Valence bonds for a Heisenberg magnet on a tree of five sites

Site i has spin sᵢ and spin vector Sᵢ (ħ = 1). Enclose the lowest level E₀ of total spin 1/2, for
  (a) H = 3S₁·S₂ + 3S₂·S₃ + 3S₂·S₄ + S₄·S₅, with all spins 1/2
  (b) H = 4S₁·S₂ + 4S₂·S₃ + 3S₂·S₄ + 4S₄·S₅, with all spins 1/2
  (c) H = 5S₁·S₂ + 5S₂·S₃ + 5S₂·S₄ + 2S₄·S₅, with all spins 1/2

Bounds, including those on percentages, are rounded outwards (lower ones down, upper ones up). Percentages come from the rounded numbers as printed.

(a) Let (i j) be the singlet ↑ᵢ↓ⱼ − ↓ᵢ↑ⱼ, and let the unpaired spin point up. A basis is a = (1 2)(3 4), b = (2 3)(4 5), c = (1 2)(4 5), d = (1 4)(2 3), e = (2 5)(3 4). The operator Tᵢⱼ = ½ − 2Sᵢ·Sⱼ is 1 minus the swap, and crossed bonds reduce by (1 3)(2 4) = (1 2)(3 4) + (1 4)(2 3) and (1 3)↑₂ = (1 2)↑₃ + (2 3)↑₁. It turns a, b, c, d, e into
  T₁₂: 2a, −c, 2c, −a, −a
  T₂₃: −d, 2b, −b, 2d, −b
  T₂₄: a + d, b + e, −a − b − d − e, a + d, b + e
  T₄₅: −c, 2b, 2c, −b, −b
Here H = 5/2 + K/2 with K = −3T₁₂ − 3T₂₃ − 3T₂₄ − T₄₅, and
  Ka = −9a + c
  Kb = −11b + 3c − 3e
  Kc = 3a + 6b − 8c + 3d + 3e
  Kd = b − 9d
  Ke = 3a + b − 3e

The characteristic polynomial is x⁵ + 40x⁴ + 604x³ + 4260x² + 13860x + 16632 = (x² + 14x + 42)(x³ + 26x² + 198x + 396). At x = −13.53 − u, x³ + 26x² + 198x + 396 is −(u³ + 14.59u² + 43.6227u + 0.170…), which has no zero for u ≥ 0, and at x = −13.52 it has the other sign, about 0.26. The factor x² + 14x + 42 first vanishes at −7 − √7 ≈ −9.65. So the lowest root lies between −13.53 and −13.52. Hence −4.265 ≤ E₀ ≤ −4.26. The best single pairing, (2 3)(4 5), has −3, so resonance supplies between 29% and 30% of E₀.

(b) Here H = 15/4 + K/2 with K = −4T₁₂ − 4T₂₃ − 3T₂₄ − 4T₄₅, and
  Ka = −11a + 4c + d
  Kb = −19b + 4c − 3e
  Kc = 3a + 7b − 16c + 3d + 3e
  Kd = a + 4b − 11d
  Ke = 4a + 5b − 3e

The characteristic polynomial is x⁵ + 60x⁴ + 1340x³ + 13776x² + 63888x + 103680 = (x² + 22x + 108)(x³ + 38x² + 396x + 960). At x = −21.96 − u, x³ + 38x² + 396x + 960 is −(u³ + 27.88u² + 173.7648u + 1.00…), and at x = −21.95 it is about 0.73. The factor x² + 22x + 108 first vanishes at −11 − √13 ≈ −14.61. So the lowest root lies between −21.96 and −21.95. Hence −7.23 ≤ E₀ ≤ −7.225. The best single pairing, (2 3)(4 5), has −6, so resonance supplies between 16% and 18% of E₀.

(c) Here H = 17/4 + K/2 with K = −5T₁₂ − 5T₂₃ − 5T₂₄ − 2T₄₅, and
  Ka = −15a + 2c
  Kb = −19b + 5c − 5e
  Kc = 5a + 10b − 14c + 5d + 5e
  Kd = 2b − 15d
  Ke = 5a + 2b − 5e

The characteristic polynomial is x⁵ + 68x⁴ + 1746x³ + 20960x² + 116225x + 237500 = (x² + 24x + 125)(x³ + 44x² + 565x + 1900). At x = −23.11 − u, x³ + 44x² + 565x + 1900 is −(u³ + 25.33u² + 133.5363u + 0.383…), and at x = −23.1 it is 0.949. The factor x² + 24x + 125 first vanishes at −12 − √19 ≈ −16.36. So the lowest root lies between −23.11 and −23.1. Hence −7.305 ≤ E₀ ≤ −7.3. The best single pairing, (2 3)(4 5), has −21/4, so resonance supplies between 28% and 29% of E₀.